A one-dimensional mixture of three Bose gases and one Fermi gas with contact repulsion

Spinless particles fill an infinite line, with ħ = 1, total density 1 and pair potentials λc δ(x − x′). We bound the ground-state energy per particle, E, at λ = 0.05, 0.1, 1 and 5.

Species | Density | Mass | c with A | c with B | c with C | c with D
A (boson) | 0.4 | 1 | 4 | 3 | 0 | 0
B (boson) | 0.3 | 1 | 3 | 3 | 5 | 2
C (boson) | 0.1 | 1 | 0 | 5 | 6 | 1
D (fermion) | 0.2 | 1 | 0 | 2 | 1 | –

Bounds on E and e(γ) are rounded outwards (lower ones down, upper ones up). Gaps come from the printed numbers.

A Lieb–Liniger gas of density n, inverse mass μ and coupling g has the energy density μn³e(γ)/2, with γ = g/(μn). Here e rises from γ at weak coupling to π²/3, and is enclosed from its integral equation, at the unrounded γ. The lowest state of any symmetry is bosonic, so this is a lower bound for any set of species that share μ and g. Split H into such pieces, where the μ's of those that hold a species add to at most its 1/mass, and the g's of those that hold a pair to at most its λc. The pieces' energies add to a lower bound. Like fermions never meet, so their coupling counts as ∞.

λ | Piece | n | μ | g | γ | e(γ) ≥ | Energy
0.05 | AB | 0.7 | 0.85 | 0.15 | 0.252 | 0.2024 | 0.02950
0.05 | CD | 0.3 | 0.031 | 0.05 | 5.38 | 1.828 | 0.00077
0.05 | A | 0.4 | 0.15 | 0.05 | 0.833 | 0.5547 | 0.00266
0.05 | C | 0.1 | 0.969 | 0.25 | 2.58 | 1.235 | 0.00060
0.05 | D | 0.2 | 0.969 | ∞ | ∞ | 3.289 | 0.01275
So E ≥ 0.0462. Unused coupling: BC 0.25, BD 0.1.
0.1 | AB | 0.7 | 0.86 | 0.3 | 0.498 | 0.3649 | 0.05382
0.1 | CD | 0.3 | 0.063 | 0.1 | 5.29 | 1.815 | 0.00154
0.1 | A | 0.4 | 0.14 | 0.1 | 1.79 | 0.9733 | 0.00436
0.1 | C | 0.1 | 0.937 | 0.5 | 5.34 | 1.822 | 0.00085
0.1 | D | 0.2 | 0.937 | ∞ | ∞ | 3.289 | 0.01233
So E ≥ 0.0729. Unused coupling: BC 0.5, BD 0.2.
1 | AB | 0.7 | 1 | 3 | 4.29 | 1.641 | 0.2814
1 | CD | 0.3 | 0.55 | 1 | 6.06 | 1.926 | 0.0143
1 | C | 0.1 | 0.45 | 5 | 111 | 3.174 | 0.0007
1 | D | 0.2 | 0.45 | ∞ | ∞ | 3.289 | 0.0059
So E ≥ 0.302. Unused coupling: AA 1, BC 5, BD 2.
5 | AB | 0.7 | 1 | 15 | 21.4 | 2.756 | 0.4727
5 | CD | 0.3 | 1 | 5 | 16.7 | 2.630 | 0.0355
So E ≥ 0.508. Unused coupling: AA 5, BC 25, BD 10, CC 25.

From above, a group of species shares one Lieb–Liniger wavefunction, with μ averaged over its particles and g over its pairs. Groups that overlap are independent, and add the mean field λc n n′ for each two of their species. Separate domains divide the line; n is then the density inside one, and its energy is weighted by its share.

λ | Group | Domain (share) | n | μ | g | γ | e(γ) ≤ | Energy
0.05 | ABC | 1 (1) | 0.8 | 1 | 0.15546875 | 0.194 | 0.1605 | 0.04109
0.05 | D | 1 (1) | 0.2 | 1 | ∞ | ∞ | 3.290 | 0.01316
Mean field adds 0.00700, so E ≤ 0.0613.
0.1 | A | 1 (0.7) | 4/7 | 1 | 0.4 | 0.700 | 0.4828 | 0.03153
0.1 | C | 1 (0.7) | 1/7 | 1 | 0.6 | 4.20 | 1.625 | 0.00166
0.1 | D | 1 (0.7) | 2/7 | 1 | ∞ | ∞ | 3.290 | 0.02686
0.1 | B | 2 (0.3) | 1 | 1 | 0.3 | 0.300 | 0.2361 | 0.03542
Mean field adds 0.00286, so E ≤ 0.0984.
1 | A | 1 (0.63) | 40/63 | 1 | 4 | 6.30 | 1.959 | 0.1579
1 | C | 1 (0.63) | 10/63 | 1 | 6 | 37.8 | 2.969 | 0.0037
1 | D | 1 (0.63) | 20/63 | 1 | ∞ | ∞ | 3.290 | 0.0332
1 | B | 2 (0.37) | 30/37 | 1 | 3 | 3.70 | 1.521 | 0.1500
Mean field adds 0.0317, so E ≤ 0.377.
5 | A | 1 (0.61) | 40/61 | 1 | 20 | 30.5 | 2.900 | 0.2494
5 | CD | 1 (0.61) | 30/61 | 1 | ∞ | ∞ | 3.290 | 0.1194
5 | B | 2 (0.39) | 10/13 | 1 | 15 | 19.5 | 2.712 | 0.2407
So E ≤ 0.610.

Method | λ = 0.05 | λ = 0.1 | λ = 1 | λ = 5
E ≥, pieces of one species (0.03 s per λ) | 0.0304 | 0.0432 | 0.119 | 0.153
E ≥, pieces of up to two species (0.09 s) | 0.0462 | 0.0729 | 0.302 | 0.508
E ≥, pieces of up to three species (0.08 s) | 0.0462 | 0.0729 | 0.302 | 0.508
E ≥, pieces of up to four species (0.1 s) | 0.0462 | 0.0729 | 0.302 | 0.508
E ≤, all independent | 0.0630 | 0.1083 | 0.770 | 3.404
E ≤, one group | 1.6450 | 1.6450 | 1.645 | 1.645
E ≤, all apart | 0.1577 | 0.2413 | 0.880 | 1.397
E ≤, best grouping | 0.0613 | 0.0984 | 0.377 | 0.610
best gap/upper bound | 25% | 26% | 20% | 17%